Barta's bound for the Heisenberg model on a 13-site fragment of the square lattice

For 13 spins 1/2, H = Σ Sᵢ·Sⱼ over 16 bonds: 1–2, 1–4, 2–3, 2–5, 3–6, 4–5, 5–6, 5–7, 7–9, 8–9, 8–11, 9–10, 9–12, 10–13, 11–12, 12–13. Bound the lowest energy E with total Sᶻ = 1/2, and the step from E to the lowest energy with Sᶻ = 3/2.

Bounds are rounded outwards (lower ones down, upper ones up) unless marked “about”. Errors and the step's range come from the printed bounds.

Rotating the sublattice {1,3,5,9,11,13} by π about z (Marshall) makes every exchange element −1/2, so E ≥ min Hψ/ψ for any ψ > 0 on the 1716 configurations with 6 spins down. By Lieb–Mattis the ground state has spin (7 − 6)/2 = 1/2, so E is its energy. If a counts antiparallel bonds, ψ = 1 has Hψ/ψ = 4 − a. As a is at most 16 and averages 16×2×6×7/(13×12) = 112/13, −12 ≤ E ≤ −4.615.

Take ψ = tᵃ with t = 1.33. Exchanging an antiparallel bond's spins adds −½t^(the change in a) to the diagonal energy. The worst configuration at each a:
a | configurations | down spins of the worst | Hψ/ψ
16 | 1 | {1,3,5,9,11,13} | −4 − ½(4t⁻² + 4t⁻³ + 6t⁻⁴ + 2t⁻⁵) ≥ −7.180
15 | 2 | {1,3,5,8,10,12} | −3.5 − ½(7t⁻² + 5t⁻³ + 2t⁻⁴ + t⁻⁵) ≥ −6.982
14 | 9 | {1,3,5,9,10,11} | −3 − ½(t² + 2t⁻¹ + 5t⁻² + 2t⁻³ + 3t⁻⁴ + t⁻⁵) ≥ −7.075
13 | 32 | {1,3,5,8,9,12} | −2.5 − ½(t² + t + 2 + t⁻¹ + 2t⁻² + 2t⁻³ + 3t⁻⁴ + t⁻⁵) ≥ −7.016
12 | 64 | {1,3,5,7,11,13} | −2 − ½(t⁴ + 2 + 2t⁻¹ + 4t⁻² + 3t⁻³) ≥ −7.085
11 | 142 | {2,4,6,8,9,10} | −1.5 − ½(t³ + 3t² + 4t⁻² + 3t⁻³) ≥ −7.098
10 | 266 | {1,3,7,9,10,11} | −1 − ½(t⁴ + t² + t + 3 + 3t⁻¹ + t⁻²) ≥ −7.025
9 | 384 | {1,2,3,9,10,11} | −0.5 − ½(t⁵ + 3t² + 1 + 2t⁻¹ + 2t⁻²) ≥ −7.052
8 | 347 | {1,3,7,8,9,10} | −½(t⁵ + t⁴ + 2t² + 2 + 2t⁻¹) ≥ −7.167
7 | 276 | {1,2,3,8,9,10} | 0.5 − ½(t⁵ + t³ + 5t²) ≥ −7.180
6 | 103 | {1,2,3,11,12,13} | 1 − ½(2t⁵ + 4t²) ≥ −6.700
5 | 78 | {1,2,3,4,8,11} | 1.5 − ½(t⁴ + 2t³ + 2t²) ≥ −4.187
4 | 2 | {1,3…7} | 2 − ½(t⁴ + t + 2t⁻¹) ≥ −0.982
3 | 8 | {1…5,7} | 2.5 − ½(t⁴ + t² + 1) ≥ −0.449
1 | 2 | {1…6} | 3.5 − ½(t⁴) ≥ 1.935
So E ≥ −7.180. Raising t worsens the row a = 7, and lowering it a = 16. Numerically, those values of a hold 0.55% and 11% of the true state's weight.

For comparison, H is the sum of the stars of 2 and 4 bonds around {1,3,5,9,11,13}, with the minima −(2 + 2)/4 and −(4 + 2)/4, so E ≥ −4×1 − 2×1.5 = −7.

The eigenvector certifies −6.58893 ≤ E ≤ −6.58892. Barta's and Rayleigh's bounds, each optimized, with parameters counted after symmetry and errors relative to that upper end:
  tᵃ (1 parameter): −7.180 (9.0%) and −6.143 (6.8%)
  a factor per bond and site (9 parameters): −6.956 (5.6%) and −6.306 (4.3%)
  + pairs at distance 2 (16 parameters): −6.724 (2.1%) and −6.487 (1.5%)
  + all pairs (22 parameters): −6.695 (1.6%) and −6.5845 (0.067%)
Rayleigh's best t is about 1.489, and at its unrounded value Barta's bound is about −10.8.

With 5 spins down, such functions give [−5.997, −5.72]. So by them alone the step lies between −5.997 + 6.5845 = 0.5875 and −5.72 + 6.695 = 0.975. That sector's eigenvector certifies [−5.75286, −5.75285], and the two eigenvectors narrow the difference to [0.83606, 0.83608].